Four charged spinless bosons on a sphere around a monopole

Four charged spinless bosons move on a continuous sphere of radius R = 0.2 bohr, pierced evenly by two flux quanta (all Landau levels, no Zeeman term). In units of R and ħ²/mR², and with kinetic momenta π, H = Σ½πᵢ² + ΣV over six pairs, with V = 0.2/r along the chord r. E is the lowest level with L = 4.

Bounds are rounded outwards (lower ones down, upper ones up); a tiny safety margin can shift even round values. Gaps come from the printed numbers.

Shells l = 1, 2, 3, 4, … have energies 0.5, 2.5, 5.5, 9.5, … This symmetry first occurs in the configuration (1)⁴, and has 1, 1, 3, 2, 2, 5, 2, … multiplets at kinetic energies 2, 4, 6, 7, 8, 9, 10, … So r ≤ 2 gives E ≥ 2 + 6 × 0.1 = 2.6.

In Legendre polynomials 1/r = ΣPₖ and r = 4/3 − (4/5)P₁ − (4/21)P₂ − (4/45)P₃ − … By exchange symmetry and angular momentum J, that state and the first of some other symmetries have these numbers of pairs.
pair | J | ⟨1/r⟩ = ⟨P₀⟩ + ⟨P₁⟩ + … | ⟨r⟩ | L = 4 | L = 2 | L = 0 | L = 5
(1)², symmetric | 0 | 1 − 1/2 + 1/10 = 3/5 | 12/7 | 0 | 7/3 | 10/3 | 0
(1)², symmetric | 2 | 1 + 1/4 + 1/100 = 63/50 | 198/175 | 6 | 11/3 | 8/3 | 3
(1)(2), symmetric | 3 | 1 + 7/15 + 3/35 + 1/245 = 1144/735 | 416/441 | 0 | 0 | 0 | 3
For L = 4, first order is 2 + 0.2 × (7.5600), so E ≤ 3.513. Bazley's V ≥ Π(ΠV⁻¹Π)⁻¹Π, with Π projecting on this configuration, puts 1/⟨r⟩ for ⟨1/r⟩, giving 2 + 0.2 × (5.3030) ≈ 3.061. The untouched levels start at 4, so E ≥ 3.060.

Projecting V + c on all products under a kinetic cut leaves the others above cut − 6c. For example 1/(V + 4.2) ≈ 0.228 − 0.00907P₁ − 0.00817P₂ − 0.00746P₃ − … Against Rayleigh–Ritz there, relative to the Coulomb shift 1.43:
cut | multiplets | c | lower | upper | gap | time
6 | 2 | 0.4 | 3.264 | 3.450 | 13% | 8 ms
7 | 5 | 0.5 | 3.302 | 3.442 | 9.8% | 10 ms
10 | 14 | 1 | 3.342 | 3.437 | 6.6% | 30 ms
13 | 29 | 1.5 | 3.361 | 3.434 | 5.1% | 50 ms
17 | 69 | 2.2 | 3.376 | 3.432 | 3.9% | 0.13 s
22 | 143 | 3 | 3.385 | 3.431 | 3.2% | 0.27 s
29 | 308 | 4.2 | 3.393 | 3.431 | 2.7% | 1.3 s
At the last cut c = 0 would give 3.333. Altogether 3.393 ≤ E ≤ 3.431. In the trial state's main configurations, the projected (and trial) state has weight 0.974 (0.971) in (1)⁴, 0.023 (0.026) in (1)³(2) and 0.002 (0.002) in (1)²(2)², and its pairs average P₁ ≈ 0.168 (0.163), P₂ ≈ −0.018 (−0.020) and P₃ ≈ −0.006 (−0.007).

The same method encloses those other symmetries' lowest levels.
symmetry | first in | first order | lowest level | against E
L = 2 | (1)⁴ | 2 + 0.2 × (1.4000 + 4.6200) ≈ 3.204 | [3.140, 3.170] | 0.223 to 0.291 below
L = 0 | (1)⁴ | 2 + 0.2 × (2.0000 + 3.3600) ≈ 3.072 | [3.035, 3.059] | 0.334 to 0.396 below
L = 5 | (1)³(2) | 4 + 0.2 × (3.7800 + 4.6694) ≈ 5.690 | [5.545, 5.602] | 2.114 to 2.209 above